Ising model on the honeycomb bilayer: how to share the energy among clusters

The infinite honeycomb bilayer consists of the integer points (x, y, z) with z = 0 or 1 and x − y not divisible by 3, with metric R² = x² + xy + y² + z². Each site has a spin σ = ±1, and H = Σ J σᵢσⱼ − Σ h σᵢ, counting each pair once, with couplings labelled by symmetry class.

class | R² | example | pairs per site
1 | 1 | (1,0,0) to (0,1,0), Δz = 0 | 3/2
1′ | 1 | (1,0,0) to (1,0,1), Δz = ±1 | 1/2
2 | 2 | (0,1,0) to (1,0,1) | 3/2

Bound the ground-state energy per site, E₀, for (J₁, J₁′, J₂, h) = (6, 4, 3, 22), (4, 3, 2, 17) and (3, 3, 1, 8).

With spatial averages M = ⟨σ⟩ and C = ⟨σᵢσⱼ⟩, the energy per site is E = (3/2)J₁C₁ + (1/2)J₁′C₁′ + (3/2)J₂C₂ − hM. If a cluster's energy ε averages to E over its symmetry images, then E₀ ≥ min ε. Equal shares divide each coefficient by the number of such terms in the cluster. Optimized shares, from a linear program, move weight between terms that are congruent under the lattice's symmetries. Consistent marginals also allow differences of congruent products that are not in H, which average to zero too. Every bound is checked exactly on all states. The clusters need not be nested, and a site's letter also stands for its value.

sites | cluster | terms in M, C₁, C₁′, C₂ | states up to symmetry
5 | a (1,−1,0), b (1,0,0), c (2,0,0), d (0,1,0), e (1,0,1) | 5, 3, 1, 3 | 16
8 | a (1,−1,0), b (1,0,0), c (2,0,0), d (0,1,0), e (1,−1,1), f (1,0,1), g (2,0,1), k (0,1,1) | 8, 6, 4, 6 | 46
12 | a (1,0,0), b (2,0,0), c (0,1,0), d (2,1,0), e (0,2,0), f (1,2,0), g (1,0,1), k (2,0,1), l (0,1,1), m (2,1,1), o (0,2,1), p (1,2,1) | 12, 12, 6, 12 | 237

The 5-site cluster can be checked by hand. The table below lists its states up to symmetry, with their sums of the terms in M, C₁, C₁′, C₂, and their energies.
For (6, 4, 3, 22), equal shares for (M, C₁, C₁′, C₂) are (−22/5, 3, 2, 3/2), which gives ε₁ ≥ −197/10. Adding (9/10)e + (9/10)(a + c + d) − (18/5)b, which averages to 0, gives ε₁′ ≥ −25/2.
For (4, 3, 2, 17), equal shares are (−17/5, 2, 3/2, 1), which gives ε₂ ≥ −147/10. Adding (7/30)e + (38/45)(a + c + d) − (83/30)b, which averages to 0, gives ε₂′ ≥ −55/6.
For (3, 3, 1, 8), equal shares are (−8/5, 3/2, 3/2, 1/2), which gives ε₃ ≥ −93/10. Adding (14/15)e + (17/45)(a + c + d) − (31/15)b, which averages to 0, gives ε₃′ ≥ −31/6.

abcde | sums of its terms | 10ε₁ | 2ε₁′ | 10ε₂ | 18ε₂′ | 10ε₃ | 18ε₃′
+++++ | 5, 3, 1, 3 | −65 | −13 | −65 | −117 | −5 | −9
++++− | 3, 3, −1, −3 | −107 | −25 | −87 | −165 | −33 | −93
+++−+ | 3, 1, 1, 1 | −67 | −17 | −57 | −133 | −13 | −37
+++−− | 1, 1, −1, −1 | −49 | −17 | −39 | −109 | −21 | −85
++−−+ | 1, −1, 1, −1 | −69 | −21 | −49 | −149 | −21 | −65
++−−− | −1, −1, −1, 1 | 9 | −9 | 9 | −53 | −9 | −77
+−+++ | 3, −3, −1, 3 | −197 | −25 | −147 | −165 | −93 | −93
+−++− | 1, −3, 1, −3 | −159 | −21 | −109 | −105 | −61 | −69
+−+−+ | 1, −1, −1, 1 | −79 | −5 | −59 | −37 | −41 | −13
+−+−− | −1, −1, 1, −1 | 19 | 11 | 19 | 95 | 11 | 47
+−−−+ | −1, 1, −1, −1 | 39 | 15 | 29 | 91 | 11 | 67
+−−−− | −3, 1, 1, 1 | 197 | 43 | 147 | 295 | 83 | 163
−+−−+ | −1, −3, 1, −3 | −71 | −25 | −41 | −165 | −29 | −93
−+−−− | −3, −3, −1, 3 | 67 | −1 | 57 | 3 | 3 | −69
−−−−+ | −3, 3, −1, −3 | 157 | 35 | 117 | 219 | 63 | 147
−−−−− | −5, 3, 1, 3 | 375 | 75 | 275 | 495 | 155 | 279

For (6, 4, 3, 22), take σ = −1 only where x − y ≡ 1 mod 3 (4-site cell). Its moments (M, C₁, C₁′, C₂) are (0, −1, 1, −1), so E₀ ≤ −23/2. The table gives a lowest state of each cluster under equal shares, and its lower bounds. Gaps, in brackets, are relative to the ordering energy (a uniformly random configuration’s energy minus this one’s), 23/2. Consistent marginals gain nothing over optimized shares on these clusters. An entry “same” repeats the bound to its left.

sites | lowest state | equal | optimized
5 | +−+++ | −197/10 (71%) | −25/2 (8.7%)
8 | +−+++−++ | −45/2 (96%) | −23/2
12 | +−−++−+−−++− | −23/2 | same

So E₀ = −23/2. On 5 sites equal shares pick +−+++, which, averaged over the cluster's symmetries, gives ⟨b⟩ = −1 but ⟨e⟩ = 1, although these are congruent.

For (4, 3, 2, 17), take σ = −1 only where x − y − z ≡ 2 mod 3 (4-site cell). Its moments are (1/2, 0, 0, 0), so E₀ ≤ −17/2. Gaps, in brackets, are relative to the ordering energy, 17/2. Consistent marginals gain nothing over optimized shares on these clusters.

sites | lowest state | equal | optimized
5 | +−+++ | −147/10 (73%) | −55/6 (7.8%)
8 | +−+++−++ | −16 (88%) | −17/2
12 | +++++++−−++− | −17/2 | same

So E₀ = −17/2.

For (3, 3, 1, 8), take the structure found for (6, 4, 3, 22). Its moments are (0, −1, 1, −1), so E₀ ≤ −9/2. Gaps, in brackets, are relative to the ordering energy, 9/2. Consistent marginals gain nothing over optimized shares on these clusters.

sites | lowest state | equal | optimized
5 | +−+++ | −93/10 (107%) | −31/6 (15%)
8 | +−+++−++ | −17/2 (89%) | −9/2
12 | +−−++−+−−++− | −9/2 | same

So E₀ = −9/2.

The linear programs for the two largest clusters took 0.05 s on 8 sites and 0.08 s on 12 sites.